From density inequalities to an energy bound: Fm⁵⁹⁺

Fm⁵⁹⁺ (niobium-like fermium) has 41 electrons and a fixed nucleus, with H = Σᵢ(−½∇ᵢ² − 100/rᵢ) + W (continuum, nonrelativistic, atomic units), where W sums 1/rᵢⱼ over 820 pairs. A state with density ρ has kinetic energy T ≥ K∫ρ^(5/3) with K = 2.235 (Lieb–Thirring, with Frank, Hundertmark, Jex and Nam's constant), and ⟨W⟩ ≥ D(ρ) − C∫ρ^(4/3) with C = 1.68 (Lieb–Oxford), where D is the Hartree energy. Use them to bound Fm⁵⁹⁺'s lowest energy E.

Bounds are rounded outwards (lower ones down, upper ones up). Gaps and percentages come from the printed numbers.

The Hartree–Fock determinant [Kr] 4d⁵ ⁶S gives E ≤ −28550. It has T = 28551 against K∫ρ^(5/3) = 21109, and a repulsion 361 below its Hartree energy against the allowance C∫ρ^(4/3) = 782 (ρ spherically averaged). So Lieb–Thirring gives away 7442, or 26% of T, and Lieb–Oxford 421.

Without W, Lieb–Thirring gives E ≥ −1.471 × 100² × 41^(1/3) ≥ −50724, where the exact shells give −100²(2/2 + 8/8 + 18/18 + 13/32) ≥ −34063. To keep W, use D(ρ) ≥ ∫Vρ − D(σ), which drops D(ρ − σ) ≥ 0. Here σ is a sum of Gaussians of charges q and radii a, with the potential V = Σq erf(r/a)/r. Then E ≥ 41μ − D(σ) + ∫min[Kρ^(5/3) − Cρ^(4/3) − (100/r − V + μ)ρ], minimized over ρ at each point. With (q, a) = (0.49, 0.0033), (3, 0.016), (10.5, 0.049), (26.9, 0.13) and μ = −180, E ≥ −43748. That is still 9685 below the bare shells.

Instead, apply Lieb–Thirring only to a share ε of T, just to tame the concave term, and keep the rest exact. As f(ρ) = εKρ^(5/3) − Cρ^(4/3) ≥ −C²ρ/(4εK), that costs about εT + 41C²/(4εK) = 28551ε + 12.9/ε, which suggests ε ≈ 0.021. The full bound is best at ε = 0.021, which leaves 41 electrons in h = −0.4895∇² − 100/r + V − C²/(0.084K), a shift of about 15.0. Then (q, a) = (1.2, 0.0085), (5, 0.033), (16.2, 0.091), (18.7, 0.23) gives D(σ) ≤ 5455.9 (the unrounded sum of self-energies near 67.6, 302, 1151, 607 and cross terms near 199, 240, 110, 944, 454, 1382) and, per electron, the lower bounds 1s² −4583.2, 2s² −914.0, 2p⁶ −889.8, 3s² −330.5, 3p⁶ −319.0, 3d¹⁰ −298.1, 4s² −167.2, 4p⁶ −162.0, 4d⁵ −152.7, so E ≥ −23959.1 − 5455.9 ≥ −29415.

A better line under f is a tangent to its convex envelope g, taken at the local value of σ: f(ρ) ≥ g(σ) + g′(σ)(ρ − σ). For ε = 0.029, g = f above ρ = (C/(2εK))³ = 2177, where the determinant has about 11 electrons. Now h = −0.4855∇² − 100/r + V + g′(σ), with (q, a) = (0.15, 0.0044), (1.2, 0.01), (5.2, 0.035), (16.1, 0.092), (18.6, 0.23). The tables give its terms at a few radii (adding V's parts as rounded), and then its filled levels beside the unscreened ones.

r | σ | V | g′(σ)
0.01 | 105000 | 15 + 101 + 163 + 197 + 91 = 567 | 135
0.02 | 23500 | 7 + 60 + 151 + 194 + 91 = 503 | 24.5
0.05 | 5860 | 3 + 24 + 99 + 180 + 90 = 396 | −5.27
0.1 | 1370 | 1 + 12 + 52 + 141 + 86 = 292 | −10.9
0.2 | 162 | 0.7 + 6.0 + 26.0 + 80.3 + 72.7 = 185.7 | −10.9
0.5 | 2.43 | 0.3 + 2.4 + 10.4 + 32.2 + 37.1 = 82.4 | −10.9

subshell | electrons | −100²/(1.942n²) | determinant's orbital energy | level ≥
1s | 2 | −5149 | −4538 | −4490.0
2s | 2 | −1287 | −907 | −902.6
2p | 6 | −1287 | −883 | −881.4
3s | 2 | −572 | −322 | −325.3
3p | 6 | −572 | −310 | −314.8
3d | 10 | −572 | −289 | −295.3
4s | 2 | −322 | −156 | −162.9
4p | 6 | −322 | −150 | −157.9
4d | 5 | −322 | −141 | −149.0

With D(σ) ≤ 5510.0 (the unrounded sum of self-energies near 2.04, 57.4, 308, 1124, 600 and cross terms near 18.6, 25.0, 29.6, 13.7, 193, 236, 109, 960, 469, 1364) and ∫[σg′(σ) − g(σ)] ≤ 196.1, E ≥ −23584.2 − 5510.0 − 196.1 ≥ −29291. Other shares, with σ refitted, give:

ε | constant shift: E ≥ | tangent: E ≥ | gain
0.007 | −30241 | −30239 | 2
0.01 | −29772 | −29763 | 9
0.06 | −30208 | −29453 | 755
0.1 | −31455 | −29763 | 1692

Evaluating each step in the determinant splits the gap (uncertified):

step | constant, ε = 0.021 | tangent, ε = 0.029
Lieb–Oxford | 421 | 421
Lieb–Thirring on εT | 156 | 216
replacing f by a line | 278 | 95
D(ρ − σ) | 1 | 1
the rest (orbital relaxation, mesh and rounding) | 9 | 8

The pointwise, constant and tangent bounds miss the determinant by 53%, 3.0% and 2.6% of its energy. In the last, Lieb–Oxford causes 57% of the gap. The bound −29291 closes 87% of the bare shells' gap. Onsager's smearing, which needs no share of T, gives the best bound, E ≥ −28890. The pointwise, constant and tangent bounds took 0.4, 0.7 and 4 seconds, but the constant one started from the σ of Onsager's bound, which took 3.